⁸⁸Tc in the p1/2–g9/2 shell model with a surface delta force

⁸⁸Tc is modelled as five protons and seven neutrons outside an inert ⁷⁶Sr core, in the finite basis of the orbits 1p1/2 and 0g9/2 at ε = 0 and 0.9 MeV. They interact only through the surface delta force −4πA δ(Ω₁₂), with all radial integrals set to 1 and A = 0.2 MeV. Bound the ground-state energy E, the lowest of 36,816 levels.

After allowing for any numerical error, bounds are rounded outwards (lower ones down, upper ones up). Gaps come from the printed numbers, and each set of other percentages is rounded to sum to 100%.

Diagonal elements of the interaction V, in MeV:
p1/2–p1/2, J = 0, 1: −0.20, −0.20
p1/2–g9/2, J = 4, 5: −0.40, −0.22 (T = 0) and 0, −0.18 (T = 1)
g9/2–g9/2, J = 0…9: −1.00, −0.52, −0.24, −0.22, −0.13, −0.18, −0.07, −0.20, −0.04, −0.36
Between J = 0 pairs in p1/2, g9/2, V ≈ [−0.20, −0.45; −0.45, −1.00].

Average over all determinants of protons (p1/2)² (g9/2)³, neutrons (p1/2)² (g9/2)⁵. Pair counts times means of the unrounded V, isospin 0 then 1, are 3·(−0.200) + 3·(−0.200) for p1/2–p1/2, 8·(−0.300) + 24·(−0.100) for p1/2–g9/2 and 8.25·(−0.273) + 19.75·(−0.111) for g9/2–g9/2. With Σε = 7.2, this centroid gives E ≤ −3.24.

H is the sum over 66 pairs of V + (ε₁ + ε₂)/11, whose lowest eigenvalues, with their (J, T), are at least −1.068 (0⁺, 1), −0.522 (1⁺, 0), −0.319 (4⁻, 0) and −0.200 (9⁺, 0). So E ≥ 66·(−1.068) ≥ −70.49. By Yang's bound one pair state holds at most 12·14/(2·24) = 7/2 pairs, so filling the multiplets gives E ≥ (21/2)·(−1.068) + (21/2)·(−0.522) + (63/2)·(−0.319) + (27/2)·(−0.200) ≥ −29.45.

Minimizing ⟨H⟩ over two-body density matrices that obey necessary conditions gives a lower bound. Coupled to good angular momentum, the matrix has 18 entries, with ⟨T²⟩ ≥ 2. D, Q and G require ⟨O†O⟩ ≥ 0 for O = aa, a†a† and a†a, and T1 and T2 require ⟨O†O + OO†⟩ ≥ 0 for a†a†a† and a†a†a, in blocks labelled by the rank, parity and isospin of O. Where a row's optimum clearly violates a block not yet imposed, one is named. The last row gives up isospin averaging, to fix exactly Z = 5 valence protons.
conditions | blocks, largest size | E ≥ | gap | violated eigenvalue | time
D | 14, 2 | −70.43 | 2474% | G(1⁺, 0): −6.3 | 10 ms
DQ | 28, 2 | −70.21 | 2466% | G(1⁺, 0): −5.0 | 20 ms
DG | 38, 2 | −7.84 | 76% | Q(1⁺, 0): −0.19 | 30 ms
DQG | 52, 2 | −7.61 | 67% | T2(5/2⁺, 1/2): −0.22 | 40 ms
+T1 | 93, 5 | −7.52 | 64% | T2(5/2⁺, 1/2): −0.15 | 80 ms
+T2 | 140, 16 | −6.79 | 36% | – | 0.2 s
+sharp Z | 156, 32 | −6.70 | 33% | – | 0.4 s
From above, Hartree–Fock (0.2 s) gives −4.52 and diagonalization in the better parity sector (18,472 states, 2 s) gives −5.85. So −6.70 ≤ E ≤ −5.85 MeV, with the lower bound from the +sharp Z row, whose own certificate isn't printed. Gaps to that upper bound are shares of 2.61 MeV, the trial state's gain below the centroid.

In the trial state, the DQG certificate's squares make up its gap of 1.76 MeV (T² 43%, G 38%, D 17%, Q 2%). Of its 24 G blocks, these matter most. Listed, from unrounded values, are the lowest eigenvalue at the DQ optimum, the MeV lost if the block is dropped, its squares' value in the trial state, and the main transitions in its leading square.
block | eigenvalue | loss | value | transitions
(1⁺, 1) | −1.33 | 1.5 | 0.53 | 74% g9/2→g9/2, 26% p1/2→p1/2
(1⁺, 0) | −5.00 | 0.87 | 0.01 | 88% g9/2→g9/2, 12% p1/2→p1/2
(3⁺, 0) | −5.00 | 0.74 | 0.01 | 100% g9/2→g9/2
(5⁺, 0) | −5.00 | 0.64 | 0.02 | 100% g9/2→g9/2
(5⁻, 0) | −5.00 | 0.62 | 0.07 | 78% g9/2→p1/2, 22% p1/2→g9/2
(7⁺, 0) | −5.00 | 0.42 | 0.03 | 100% g9/2→g9/2
(9⁺, 0) | −5.00 | 0.0077 | 0.001 | 100% g9/2→g9/2

The orbits' occupations (uncertified), and the number of pairs in the fullest J = 0 isotriplet, with I the total spin:
optimum | p1/2 | g9/2 | pairs | ⟨I²⟩
DQ | 2.00 | 10.00 | 66.00 | −2490.0
DQG | 3.33 | 8.67 | 4.15 | 0.0
+T1 | 3.51 | 8.49 | 4.03 | 0.0
+T2 | 3.47 | 8.53 | 3.84 | 0.9
Hartree–Fock | 4.00 | 8.00 | 3.00 | 47.4
diagonalization | 3.58 | 8.42 | 3.58 | 0

With ⟨H⟩ ≤ −5.85 added, the last rung proves that the lowest state has, on average, 2.01 to 4.00 nucleons in p1/2 and 7.99 to 9.99 in g9/2.